Proving Temple's hypothesis for ¹A₁′, ³A₂″ and ³E′ in H₆⁴⁺ (centred trigonal bipyramid, R = 2 bohr)

Two electrons move in the continuum around fixed nuclei: H(2) and H(3) are the poles of a trigonal bipyramid and H(4), H(5) and H(6) its equator, all at a distance R from H(1) at its centre, where R = 2. In atomic units Ĥ = h₁ + h₂ + 1/r₁₂, with h = −∇²/2 − 1/r_H(1) − 1/r_H(2) − 1/r_H(3) − 1/r_H(4) − 1/r_H(5) − 1/r_H(6). Energies omit the nuclear repulsion, 5·1/2 + 6·1/2.8284 + 3·1/3.4641 + 1/4 ≈ 5.737. The point group is D3h, with H(1) at (0, 0, 0), H(2) at (0, 0, 2.00) and H(4) at (2.00, 0, 0) and the others placed by symmetry. In each of the sectors ¹A₁′ (totally symmetric), ³A₂″ (transforming like z) and ³E′ (transforming like x), the levels are E₀ ≤ E₁ ≤ …, with each multiplet counted once. How much repulsion must a bound on E₁ keep for Temple's inequality to bound E₀?

Bounds are rounded outwards (lower ones and ρ down, upper ones up). Gaps and widths come from the printed numbers, and the gaps are rounded up.

For a normalized ψ of K symmetrized correlated Gaussians, λ = ⟨Ĥ⟩ is an upper bound and r = (Ĥ − λ)ψ is the residual. If λ < ρ ≤ E₁, then (Ĥ − E₀)(Ĥ − ρ) ≥ 0, which gives Temple's E₀ ≥ λ − ‖r‖²/(ρ − λ). Even with half its kinetic energy, h is certified to stay above −3.7. So with T the electrons' kinetic energy and any s > 0, Ĥ + c ≥ (T + s)/2 for c = 7.4 + s/2. Dividing the product by Ĥ + c discounts the residual's short wavelengths, and gives the weighted bound E₀ ≥ λ − μ(ρ + c)/(ρ − λ) for a certified μ ≥ 2⟨r|(T + s)⁻¹|r⟩. Both norms are rounded up far enough to cover the rounding of λ.

The states of h below −0.86 are counted by the eigenvalues above 1 of its Birman–Schwinger kernel. Expanding that in 1224 Sturmians, with a bound on the rest, shows that eigenvalue number 27 is at most 0.962, so there are only 26: 6×a₁′ + 3×a₂″ + 5×e′ + 3×e″ + a₂′. Gaussian orbitals |i⟩ approximate those, and a₂″ + e′ + e″ more, marked °, allow for correlation. Bounds on their residuals prove h ≥ Σ eᵢ|i⟩⟨i| − 0.86(1 − P), where P projects on all 31. These are the main ones used below, with their radius about the centre of charge, their mean inverse distance from each kind of centre (which shows where they sit) and their e:

orbital | √⟨r²⟩ | ⟨1/r_H(1)⟩ | ⟨1/r_H(2)⟩ | ⟨1/r_H(4)⟩ | e
1a₁′ | 1.39 | 1.12 | 0.51 | 0.50 | −2.9667
1a₂″ | 2.07 | 0.57 | 0.72 | 0.39 | −2.2949
1e′ | 2.09 | 0.57 | 0.39 | 0.59 | −2.2320
2a₁′ | 2.37 | 0.53 | 0.73 | 0.40 | −1.9197
3a₁′ | 2.4 | 0.77 | 0.37 | 0.53 | −1.8495
2e′ | 2.6 | 0.46 | 0.35 | 0.45 | −1.5555
2a₂″ | 3.5 | 0.42 | 0.40 | 0.30 | −1.2510
3e′ | 3.7 | 0.38 | 0.29 | 0.33 | −1.2173
3a₂″ | 3.2 | 0.36 | 0.45 | 0.34 | −1.1969
5a₁′ | 4.1 | 0.38 | 0.30 | 0.28 | −1.0467
6a₁′ | 4.4 | 0.29 | 0.29 | 0.27 | −0.9851
5e′ | 4.7 | 0.28 | 0.23 | 0.27 | −0.9177
6e′° | 3.6 | 0.53 | 0.33 | 0.53 | −0.5897

Without repulsion a configuration has its bare energy, the sum of its e. A state with an electron outside P is only known to lie above −2.9667 − 0.86 = −3.8267, a ceiling on every bound from these orbitals. Bazley's projection restores part of the repulsion: by Cauchy–Schwarz, 1/r₁₂ is at least the operator that is (Q r₁₂ Q)⁻¹ on a set Q of configurations and 0 elsewhere, so that replacement lowers every level. A bound is set either by an eigenvalue of the matrix inside Q or by something left outside. Q starts from the lowest two configurations. Each later step adds the lowest one outside if that holds the bound down, and otherwise the one that gains most at that step. The first few give a certificate: with their bare energies D on a diagonal and a rounded matrix M ≥ Q r₁₂ Q, completing squares in D + M⁻¹ − x leaves as many negative ones as there are eigenvalues below x. That is done with the exact M⁻¹ and shown rounded, without terms under 0.0005, and rounding M and x can leave it a little below the table's row for the same configurations. The conclusions use each table's last row, and not these short certificates. Each table also shows how far below λ the two bounds on E₀ fall with that ρ, rounded up.

¹A₁′ has 6·7/2 (a₁′⊗a₁′) + 4·5/2 (a₂″⊗a₂″) + 6·7/2 (e′⊗e′) + 4·5/2 (e″⊗e″) + 1·2/2 (a₂′⊗a₂′) = 63 configurations. With K = 64 (45 s), λ = −5.290504, ‖r‖² = 0.0681, s = 1, c = 7.9 and μ = 0.000127.

added to Q | its bare energy | ρ set by | ρ | ρ − λ | Temple gap | weighted gap
nothing |  | 1a₁′ 2a₁′ | −4.887 | 0.403504 | 0.169 | 0.000949
(1a₁′)² | −2.9667 − 2.9667 = −5.9334 | 1a₁′ 2a₁′ | −4.887 | 0.403504 | 0.169 | 0.000949
1a₁′ 2a₁′ | −2.9667 − 1.9197 = −4.8864 | 1a₁′ 3a₁′ | −4.817 | 0.473504 | 0.144 | 0.000827
1a₁′ 3a₁′ | −2.9667 − 1.8495 = −4.8162 | (1a₂″)² | −4.590 | 0.700504 | 0.0973 | 0.000601
(1a₂″)² | −2.2949 − 2.2949 = −4.5898 | Q's matrix | −4.495 | 0.795504 | 0.0857 | 0.000544
1a₁′ 6a₁′ | −2.9667 − 0.9851 = −3.9518 | Q's matrix | −4.492 | 0.798504 | 0.0853 | 0.000543
2a₁′ 3a₁′ | −1.9197 − 1.8495 = −3.7692 | Q's matrix | −4.490 | 0.800504 | 0.0851 | 0.000541
all 63 |  | Q's matrix | −4.482 | 0.808504 | 0.0843 | 0.000537

Dropping the repulsion already gives ρ > λ. For the first three, with x = −4.489:

rows of M | rows of M⁻¹, to four decimals | diagonal of D + M⁻¹ − x
1.796  −0.232  −0.549 | 0.6058  0.0586  0.1354 | −0.8386
−0.232  2.526  −0.056 | 0.0586  0.4018  0.0221 | 0.0044
−0.549  −0.056  2.480 | 0.1354  0.0221  0.4337 | 0.1065

The quadratic form is about −0.839(v₁ − 0.070v₂ − 0.161v₃)² + 0.128(v₃ + 0.246v₂)² + 0.0007v₂². Outside Q nothing is below (1a₂″)² at −4.5898, so E₁ ≥ −4.5898.

³A₂″ has 6·4 (a₁′⊗a₂″) + 6·4 (e′⊗e″) = 48 configurations. With K = 64 (48 s), λ = −4.842749, ‖r‖² = 0.0467, s = 1, c = 7.9 and μ = 9.12×10⁻⁵.

added to Q | its bare energy | ρ set by | ρ | ρ − λ | Temple gap | weighted gap
nothing |  | 1a₁′ 2a₂″ | −4.218 | 0.624749 | 0.0748 | 0.000538
1a₁′ 1a₂″ | −2.9667 − 2.2949 = −5.2616 | 1a₁′ 2a₂″ | −4.218 | 0.624749 | 0.0748 | 0.000538
1a₁′ 2a₂″ | −2.9667 − 1.2510 = −4.2177 | 1a₂″ 2a₁′ | −4.215 | 0.627749 | 0.0744 | 0.000536
1a₂″ 2a₁′ | −2.2949 − 1.9197 = −4.2146 | 1a₁′ 3a₂″ | −4.164 | 0.678749 | 0.0689 | 0.000502
1a₁′ 3a₂″ | −2.9667 − 1.1969 = −4.1636 | 1a₂″ 3a₁′ | −4.145 | 0.697749 | 0.0670 | 0.000491
1a₂″ 3a₁′ | −2.2949 − 1.8495 = −4.1444 | Q's matrix | −3.934 | 0.908749 | 0.0514 | 0.000399
1a₂″ 5a₁′ | −2.2949 − 1.0467 = −3.3416 | Q's matrix | −3.931 | 0.911749 | 0.0513 | 0.000398
all 48 |  | Q's matrix | −3.920 | 0.922749 | 0.0507 | 0.000394

Dropping the repulsion already gives ρ > λ. For the first three, with x = −3.935:

rows of M | rows of M⁻¹, to four decimals | diagonal of D + M⁻¹ − x
2.62  −0.41  −0.53 | 0.3998  0.0432  0.0561 | −0.9268
−0.41  3.51  0.22 | 0.0432  0.2907  −0.0114 | 0.0080
−0.53  0.22  3.61 | 0.0561  −0.0114  0.2859 | 0.0063

The quadratic form is about −0.927(v₁ − 0.047v₂ − 0.060v₃)² + 0.0100(v₂ − 0.879v₃)² + 0.0020v₃². Outside Q nothing is below 1a₁′ 3a₂″ at −4.1636, so E₁ ≥ −4.1636.

³E′ has 6·6 (a₁′⊗e′) + 4·4 (a₂″⊗e″) + 6·5/2 (e′⊗e′) + 6·1 (e′⊗a₂′) + 4·3/2 (e″⊗e″) = 79 configurations. With K = 64 (51 s), λ = −4.776653, ‖r‖² = 0.0594, s = 1, c = 7.9 and μ = 0.000146.

added to Q | its bare energy | ρ set by | ρ | ρ − λ | Temple gap | weighted gap
nothing |  | 1a₁′ 2e′ | −4.523 | 0.253653 | 0.235 | 0.001944
1a₁′ 1e′ | −2.9667 − 2.2320 = −5.1987 | 1a₁′ 2e′ | −4.523 | 0.253653 | 0.235 | 0.001944
1a₁′ 2e′ | −2.9667 − 1.5555 = −4.5222 | 1a₁′ 3e′ | −4.184 | 0.592653 | 0.101 | 0.000916
1a₁′ 3e′ | −2.9667 − 1.2173 = −4.1840 | Q's matrix | −4.163 | 0.613653 | 0.0968 | 0.000890
1a₁′ 5e′ | −2.9667 − 0.9177 = −3.8844 | Q's matrix | −4.157 | 0.619653 | 0.0959 | 0.000882
1a₁′ 6e′° | −2.9667 − 0.5897 = −3.5564 | Q's matrix | −4.155 | 0.621653 | 0.0956 | 0.000880
3a₁′ 2e′ | −1.8495 − 1.5555 = −3.4050 | Q's matrix | −4.153 | 0.623653 | 0.0953 | 0.000878
all 79 |  | Q's matrix | −4.144 | 0.632653 | 0.0939 | 0.000867

Dropping the repulsion already gives ρ > λ. For the first three, with x = −4.165:

rows of M | rows of M⁻¹, to four decimals | diagonal of D + M⁻¹ − x
2.60  −0.05  −0.42 | 0.3920  0.0089  0.0445 | −0.6417
−0.05  2.79  −0.12 | 0.0089  0.3591  0.0126 | 0.0019
−0.42  −0.12  3.72 | 0.0445  0.0126  0.2743 | 0.2553

The quadratic form is about −0.642(v₁ − 0.014v₂ − 0.069v₃)² + 0.258(v₃ + 0.051v₂)² + 0.0014v₂². Outside Q nothing is below 1e′ 2a₁′ at −4.1517, so E₁ ≥ −4.165, against the table's −4.163.

Below, E₀ is enclosed by λ and the smallest gap. Separate Ritz calculations bound E₁ from above. The width of E₀'s enclosure is given relative to the ionization energy (the ion's ground energy, from a separate trial function, less this level's upper bound: −2.965 + 5.290 = 2.325 for ¹A₁′, −2.965 + 4.842 = 1.877 for ³A₂″, −2.965 + 4.776 = 1.811 for ³E′).

sector | leading configurations of E₀ → E₁ (uncertified) | E₀ | width | E₁ | E₁ − E₀
¹A₁′ | (1a₁′)² (93%) → 1a₁′ 2a₁′ (77%) | [−5.291041, −5.290504] | 0.023% | [−4.482, −4.461] | [0.808, 0.831]
³A₂″ | 1a₁′ 1a₂″ (98%) → 1a₂″ 2a₁′ (79%) | [−4.843143, −4.842749] | 0.021% | [−3.92, −3.902] | [0.922, 0.942]
³E′ | 1a₁′ 1e′ (98%) → 1a₁′ 2e′ (96%) | [−4.777520, −4.776653] | 0.048% | [−4.144, −4.127] | [0.632, 0.651]

The second Ritz value of ψ's Gaussians, −4.438 in ¹A₁′, −3.882 in ³A₂″ and −3.964 in ³E′, is above E₁ and would be a false ρ. The lowest triplet is ³A₂″, as the same methods give ³E′ ≥ −4.777520, ³A₁′ ≥ −4.4843, ³E″ ≥ −4.1490 and at least −4.1157 in every other sector.